Closed-walk bounds for the Γ-matrix Kitaev model on a planar tiling (3³.6; 3.6³), K = (3, 1, 1)

Spins 3/2, each with five anticommuting Hermitian matrices Γ that square to 1, sit on an infinite planar tiling with the polygons (3³.6; 3.6³) around its vertices. Its 2D cell has twelve sites (A1 to A6, B1 to B6), and A3(−1,0) is A3 shifted by (−1,0) cells. Each cell's 24 bonds form three symmetry classes:
class 1, K₁ = 3: A1–B1, A1–B2, A2–B2, A2–B6, A3–B3, A3–B4, A4–B1, A4–B6, A5–B4, A5–B5, A6–B3, A6–B5 (making hexagons)
class 2, K₂ = 1: A1–A3(−1,0), A1–A5(−1,1), A2–A3, A2–A6(−1,1), A4–A5, A4–A6(−1,0) (making hexagons)
class 3, K₃ = 1: B1–B2, B1–B6, B2–B6, B3–B4, B3–B5, B4–B5 (making triangles)
A site uses a different Γ for each of its bonds in H = Σ K ΓᵢΓⱼ. Bound the ground-state energy per site, e, without assuming a flux sector.

Bounds are rounded outwards (lower ones down, upper ones up), and any percentage after “over” down. Gaps come from the printed bounds.

Kitaev's mapping turns H into free Majorana fermions with conserved bond signs uᵢⱼ = −uⱼᵢ = ±1. For the best signs, e = −⟨|ε|⟩/2, averaged over the eigenvalues ε of Mᵢⱼ = iKuᵢⱼ. Row sums show |ε| ≤ 8. The moments μₙ = ⟨εⁿ⟩ count closed walks, and odd loops cancel against their reverses. Let w₁, w₂, w₃, w₄ be the mean product of iu around these loops, from −1 (π flux) to 1:
w₁: A1–B1–B6–B2, six squares a cell
w₂: A1–B1–A4–B6–A2–B2, two hexagons a cell
w₃: A2–A3–B4–A5–A4–B6, three hexagons a cell
w₄: A1–A3(−1,0)–A2(−1,0)–A6(−2,1)–A4(−1,1)–A5(−1,1), one hexagon a cell
With ΣK² = 20 at A1 and 20 at B1,
  μ₂ = 20
  μ₄ = 636 + 36w₁
  μ₆ = 22996 + 3186w₁ + 1458w₂ + 243w₃ + w₄
  μ₈ = 885968 + 196560w₁ + 122472w₂ + 26568w₃ + 152w₄ + 11988v
where −1 ≤ v ≤ 1 averages the 57 further loops a cell that 8 steps can trace.

Cauchy–Schwarz gives e ≥ −√μ₂/2 ≥ −2.2361. An even polynomial that touches t = |ε| from above at 3 and 6 uses more:
  32076 + 6075t² − 108t⁴ + t⁶ − 26244t = (t − 3)²(t − 6)²(99 + 18t + t²) ≥ 0.
Averaging gives 26244⟨|ε|⟩ ≤ 107884 − 702w₁ + 1458w₂ + 243w₃ + w₄, which is at most 110288, at w₁ = −1, w₂ = 1, w₃ = 1 and w₄ = 1. So e ≥ −13786/6561 > −2.1013.

For a trial sector, take u = 1 along each bond as listed, but −1 on A1–B2, A3–B3, A4–B1, A5–B5 and B1–B2, repeated in every cell. Then w₁ = −1, w₂ = 1, w₃ = 1 and w₄ = 1, and this sector has μ₄ = 600 and μ₆ = 21512. Hölder's inequality gives e ≤ −√(μ₂³/μ₄)/2 ≤ −1.8257, and polynomials under |ε| of degree 8, 12 and 60 give −2.0035, −2.0502 and −2.0788. An uncertified band sum is −2.0788.

Any even polynomial above |ε| on [0, 8] bounds e from below once every loop is given its worst flux. A linear program picks one of each degree, and Sturm's theorem checks it. The last two columns describe the uncertified optimum, and like the gap they use the loop relations.
degree | loop types | e ≥ | with loop relations | relative gap to −2.0788 | touches at t | w₁, w₂, w₃, w₄
2 | 0 | −2.2361 | −2.2361 | 7.6% | 4.5 | –
4 | 1 | −2.1562 | −2.1562 | 3.7% | 3.9, 8.0 | −1
6 | 4 | −2.1005 | −2.1005 | 1.0% | 3.0, 6.2 | −1, 1, 1, 1
8 | 12 | −2.0972 | −2.0926 | 0.66% | 2.8, 5.9, 8.0 | −1, 1, 1, 1
10 | 27 | −2.0951 | −2.0827 | 0.19% | 2.4, 4.8, 6.6 | −1, 1, 1, 1
12 | 78 | −2.0951 | −2.0812 | 0.12% | 2.3, 4.6, 6.5, 8.0 | −1, 1, 1, 1
14 | 281 | −2.0951 | −2.0796 | 0.038% | 2.1, 4.2, 5.9, 6.8 | −1, 1, 1, 1
The 7915 loop relations at degree 14 are among the linear inequalities that follow when two loops' signs fix that of a third.

The best lower bound is the table's entry for degree 14 with loop relations, from a separate polynomial that isn't printed. So −2.0796 ≤ e ≤ −2.0788. At degree 14 with the loop relations, w₁ ≥ −0.91 would force e ≥ −2.0787, so over 95% of those squares have π flux; and w₂ ≤ 0.98 would force e ≥ −2.0785, so over 99% of those hexagons have zero flux; and w₃ ≤ 0.27 would force e ≥ −2.0787, so over 63% of those hexagons have zero flux. Only w₁, w₂ and w₃ were tested in this way.